An electron in a hard sphere with a cubic field

In atomic units and without spin, H = ½p² + 60(x⁴ + y⁴ + z⁴ − 3x²y² − 3y²z² − 3z²x²) in the continuum ball r < 1, with ψ = 0 at its wall. Enclose E, the lowest level with L_z ≡ 2 mod 4, odd parity in y and odd parity in z. Levels are counted within that sector.

Bounds are rounded outwards (lower ones and floors down, upper ones up). Gaps come from the printed numbers.

Split off U = 60(x⁴ + y⁴ + z⁴ − 3x²y² − 3y²z² − 3z²x²), which is at least −40 in the ball. The rest separates, and local energies bound its first levels:
level | orbital (m) | at least | with U = −40
1 | 4f (2) | 24.41 | −15.59
2 | 6h (2) | 43.76 | 3.76
3 | 5f (2) | 54.25 | 14.25
4 | 8k (2) | 67.94 | 27.94
5 | 8k (6) | 67.94 | 27.94
6 | 7h (2) | 84.06 | 44.06

Try f = r³(1 − r)Y(3, 2), where Y(ℓ, m) are normalized spherical harmonics with Condon–Shortley signs, taken real and going as sin mφ.
  (x⁴ + y⁴ + z⁴ − 3x²y² − 3y²z² − 3z²x²)Y(3, 2) = r⁴[−(4/11)Y(3, 2) + (5√858/858)Y(7, 6) + (5√6/66)Y(7, 2)], and ⟨r⁴⟩ = 33/91.
With ⟨½p²⟩ = 55/2, E ≤ 27.5 − 720/91 ≤ 19.59, and the variance is 313.9. Temple's bound E ≥ ⟨H⟩ − variance/(ρ − ⟨H⟩) needs a floor ρ under level 2 but above ⟨H⟩, and 3.76 is too low.

To raise it, replace U by sU − 40(1 − s), so that every level rises with s. A floor ρ for one level then stays valid at larger s. There, each negative root of (H − ρ)v = μ(H − ρ)²v in a basis gives a floor ρ + 1/μ for one of the levels below (Lehmann). With 100 polynomials, and each s chosen beforehand from their Ritz values:
s | floor used | new floors, from level 1 | seconds, given the matrices
0.4 | 44.06 for level 6 | −2.06, 18.33, 28.15, 42.57, 43.58 | 0.006
0.8 | 42.57 for level 4 | 11.15, 32.53, 41.83 | 0.005
1 | 41.83 for level 3 | 17.63, 39.50 | 0.005
With ρ = 39.50 as the floor for level 2, the single function f gives E ≥ 19.588 − 313.9/19.91 ≥ 3. Four orthogonal functions, each normalized, do better:
function | row of H | row of H² | coefficient
r³(1 − r)Y(3, 2) | 19.59, 7.33, 4.23, 4.59 | 697.61, 1501.98, 488.76, 531.33 | 50
r³(1 − r)(r − 3/4)Y(3, 2) | 7.33, 60.11, 3.52, 3.83 | 1501.98, 7273.75, 738.55, 802.89 | −12
r⁷(1 − r)Y(7, 6) | 4.23, 3.52, 82.76, 1.91 | 488.76, 738.55, 12037.04, 433.71 | −1
r⁷(1 − r)Y(7, 2) | 4.59, 3.83, 1.91, 83.08 | 531.33, 802.89, 433.71, 12109.58 | −1
That mixture has ⟨H⟩ ≈ 48298.9/2646 ≈ 18.25, ⟨H²⟩ ≈ 949068.6/2646 ≈ 358.68 and variance 25.6, so 17.0 ≤ E ≤ 18.3.

Lehmann's lower bound is Temple's for the best mixture. Here it and Ritz's upper bound use polynomials in r, x, y and z that vanish at the wall, and Δ ≈ 21.9 is the distance to level 2.
degree | functions | Lehmann from 39.50 | Ritz | gap/Δ | seconds, given the matrices
4 | 1 | 3 | 20 | 0.78 | 0.004
5 | 2 | 16.8 | 18.4 | 0.073 | 0.003
6 | 4 | 16.9 | 18.2 | 0.059 | 0.003
7 | 6 | 16.9 | 18.2 | 0.059 | 0.004
8 | 10 | 17.12 | 17.78 | 0.030 | 0.004
10 | 20 | 17.598 | 17.640 | 0.0019 | 0.003
12 | 35 | 17.619 | 17.635 | 7.3e-4 | 0.004
14 | 56 | 17.63216 | 17.63266 | 2.3e-5 | 0.005
17 | 100 | 17.632607 | 17.632619 | 5.5e-7 | 0.008
The first floor, 3.76, is below E itself.

The best function has ⟨x⁴ + y⁴ + z⁴ − 3x²y² − 3y²z² − 3z²x²⟩ ≈ −0.130 (f has −0.132), and its largest weights are 0.9886 on Y(3, 2), 0.0061 on Y(7, 2), 0.0052 on Y(7, 6), 8.0e-5 on Y(9, 6) and 1.8e-5 on Y(9, 2) (uncertified).

Scaling the applied field:
factor | steps in s | level 2's floor before | after | lower | upper
0.1 | 1 | 39.76 | 43.44 | 23.8263 | 23.8264
0.3 | 1 | 31.76 | 41.64 | 22.5909 | 22.5910
0.7 | 2 | 15.76 | 41.02 | 19.8826 | 19.8827
1 | 3 | 3.76 | 39.50 | 17.6326 | 17.6327
1.3 | 5 | −8.24 | 35.57 | 15.1854 | 15.1855